Weighted clusters for the SU(3) Heisenberg model on the line graph of the prismatic pentagonal lattice, J = (1, 1, 1, 1, 1)

SU(3) spins, each with three colours, sit on the infinite line graph of the prismatic pentagonal lattice (a site on each of its bonds, with two sites joined if those bonds meet). Its 2D cell has five sites (A, B1, B2, C1, C2), and C1(−1,1) is C1 shifted by (−1,1) cells. Each cell's twelve bonds form five symmetry classes:
class 1, J₁ = 1: B1–C1(−1,1), B1–C2(0,1), B2–C1, B2–C2 (making chains)
class 2, J₂ = 1: C1–C2, C1–C2(1,0) (making chains)
class 3, J₃ = 1: A–B1, A–B1(−1,0), A–B2, A–B2(−1,0) (making one-dimensional strands)
class 4, J₄ = 1: B1–B2 (making dimers)
class 5, J₅ = 1: A–A(1,0) (making chains)
H = Σ J Pᵢⱼ counts each bond once. Pᵢⱼ swaps two sites' colours. Bound the ground-state energy per site, e.

Bounds are rounded outwards (lower ones down, upper ones up), and a tiny safety margin can shift even round values. Unless stated otherwise, gaps and percentages come from the printed numbers.

Let p₁, p₂, p₃, p₄, p₅ be the means of ⟨P⟩ over each class. Then e = 0.8 p₁ + 0.4 p₂ + 0.8 p₃ + 0.2 p₄ + 0.2 p₅. The contents of Young diagrams with at most three rows show 2p₁ + 2p₂ ≥ −2 on a four-arm star (C1, B2, C2, C2(1,0), B1(1,−1)), 2p₁ + 2p₃ + p₄ ≥ −2 on a five-arm star (B1, A, B2, A(1,0), C2(0,1), C1(−1,1)) and 4p₃ + 2p₅ ≥ −2 on a six-arm star (A, B1, B2, A(1,0), A(−1,0), B1(−1,0), B2(−1,0)). Multiplying by 0.2, 0.2 and 0.1 and summing gives e ≥ −1.0000.

Any state bounds e from above. These repeat a unit along the given cell vectors, perhaps with commuting or disjoint gates on top, so that interval arithmetic can evaluate them on the infinite lattice.
optimized unit | repeated by | e ≤
ten unentangled spins | (2,0) (1,−1) | 0.1334
two 10-site clusters | (2,0) (0,2) | −0.5145
two 10-site clusters joined by four 3-site gates | (3,1) (1,−1) | −0.5464

For Anderson's cluster bound, spread one cell's total couplings, 4 for p₁, 2 for p₂, 4 for p₃, 1 for p₄ and 1 for p₅, over the matching terms in a cluster, to make an operator W. Averaged over its symmetry copies, ⟨W⟩ = 5e in the ground state, so e ≥ λ/5 for its lowest eigenvalue λ. The weights can be tuned, and other terms added with weights that cancel over equivalent places, since neither changes that average. These are four of 20 clusters tried with tuned weights, each the best trade-off of bound and simplicity in its size range, except II, picked as a weaker contrast:
I, a class-1 bond with its six neighbours: B1, C1(−1,1), A, A(1,0), B2, C2(0,1), C2(−1,1), B2(−1,1)
II, a tetrahedron with four of its ten neighbours: A, B1, B2, A(1,0), C1, C2, C2(0,1), C1(−1,1)
III, a class-1 bond with its six neighbours and two further sites: B1, C1(−1,1), A, A(1,0), B2, C2(0,1), C2(−1,1), B2(−1,1), B1(−1,0), C1(−2,1)
IV, a class-1 bond with its six neighbours and three further sites: B1, C1(−1,1), A, A(1,0), B2, C2(0,1), C2(−1,1), B2(−1,1), B1(−1,0), C1(−2,1), A(−1,0)

The table has certified lower bounds on e, with the number of free weights in brackets. The gap is from a row's best bound to the best trial state's energy, relative to 1.3464, that state's depth below the infinite-temperature energy 0.8.
cluster | sites | bonds by class | equal weights | tuned weights | added pair terms | added three-site terms | gap | seconds
I | 8 | 4+2+4+1+1 | −1.2001 | −0.9753 (7) | −0.9701 (12) | −0.9603 (26) | 31% | 1
II | 8 | 4+2+4+1+1 | −1.2604 | none free | none free | none free | 53% | 0.1
III | 10 | 6+3+5+1+1 | −1.1025 | −0.9277 (11) | −0.9176 (22) | not run | 28% | 3
IV | 11 | 6+3+6+1+2 | −1.0800 | −0.8768 (13) | −0.8690 (31) | not run | 24% | 17
On IV, tuned weights close 38% of the gap from −1.0800 and added pair terms 1.5%.

Number the sites of IV from 1 to 11. Each row's terms share its weight evenly.
for | terms | equal weight | mean in a ground state of that W | tuned weight
p₁ | 1–2 | 2/3 | −0.025 | 1.6
p₁ | 1–6 | 2/3 | −0.226 | 0.82
p₁ | 2–8 | 2/3 | −0.770 | 0.59
p₁ | 7–8 | 2/3 | −0.740 | 0.39
p₁ | 7–9 | 2/3 | −0.097 | 0.55
p₁ | 9–10 | 2/3 | −0.318 | 0.05
p₂ | 2–6 | 2/3 | −0.591 | 0.48
p₂ | 2–7 | 2/3 | −0.337 | 1.1
p₂ | 7–10 | 2/3 | −0.586 | 0.42
p₃ | 1–3 | 2/3 | 0.190 | 1.38
p₃ | 1–4 | 2/3 | −0.742 | 1.02
p₃ | 3–5 | 2/3 | 0.195 | 0.69
p₃ | 3–9 | 2/3 | −0.728 | 0.38
p₃ | 4–5 | 2/3 | −0.976 | 0.47
p₃ | 9–11 | 2/3 | −0.744 | 0.06
p₄ | 1–5 | 1 | −0.823 | 1
p₅ | 3–4 | 0.5 | 0.476 | 0.67
p₅ | 3–11 | 0.5 | −0.968 | 0.33
Equal weights let p₃ be −0.976 on 4–5 but 0.195 on the equivalent 3–5. Tuning gives these two terms the weights 0.47 and 0.69, and both means become −0.273 in a mixture of the tuned W's lowest states. For the Young diagrams [5,3,3], [4,4,3], [5,4,2], [6,3,2], [7,2,2], W's lowest levels are −4.3861, −4.3860, −4.2144, −4.1935, −4.1495, and no other sector goes below the least of them. With these rounded weights, interval Cholesky factorization proves W ≥ −4.3861, so e ≥ −0.8773. The table's −0.8768 comes from a separate certificate, with the weights tuned to seven decimals.

That optimum still tells apart operators that the lattice makes equivalent. Added terms equalize the sets (a), (b) and (c) in turn, each the best of up to four tried, using six of the 18 further free weights.
set | added terms | mean just before its turn | weight
(a) | P on 1–10 | 0.302 | 0.098
(a) | P on 6–9 | −0.059 | −0.098
(b) | P on 1–11 | 0.447 | 0.041
(b) | P on 4–9 | 0.292 | −0.043
(b) | P on 5–11 | 0.446 | 0.002
(c) | P on 1–7 | 0.411 | 0.105
(c) | P on 2–9 | 0.330 | −0.077
(c) | P on 6–8 | 0.314 | −0.03
(c) | P on 8–10 | 0.306 | 0.002
The 18 earlier weights are now 1.609, 0.818, 0.652, 0.349, 0.515, 0.057, 0.549, 1.086, 0.365, 1.388, 1.041, 0.694, 0.379, 0.452, 0.046, 1, 0.667, 0.333. With this rounding, W ≥ −4.3577, so e ≥ −0.8716, a gain of 0.0057. With unrounded weights, the three steps bring 72%, 12% and 16% of the gain. The table's −0.8690 comes from a separate certificate, with all 31 free weights tuned to seven decimals.

The best lower bound is the table's entry for IV with added pair terms, whose certificate isn't printed. So −0.8690 ≤ e ≤ −0.5464, which is 0.6798 to 1.0024 below the unentangled state's 0.1334.
uncertified mean | optimum of cluster IV | best trial state | difference × coefficient in e
p₁ | −0.4780 | −0.3927 | 0.0682
p₂ | −0.4546 | −0.3341 | 0.0482
p₃ | −0.2628 | −0.1102 | 0.1221
p₄ | −0.0986 | 0.1025 | 0.0402
p₅ | −0.3738 | −0.1550 | 0.0438
The last column adds up to 0.3225, which differs from cluster IV's gap of 0.3226 owing to rounding.

Retuning cluster I, without added terms, at other values of J₄ gives these bounds, beside some of its uncertified means:
J₄ | e ≥ | p₄
0.25 | −1.0925 | 0.86
0.5 | −1.0507 | 0.82
0.75 | −1.0112 | 0.76
1.25 | −0.9551 | 0.07
1.5 | −0.9620 | −0.30
2 | −1.0141 | −0.65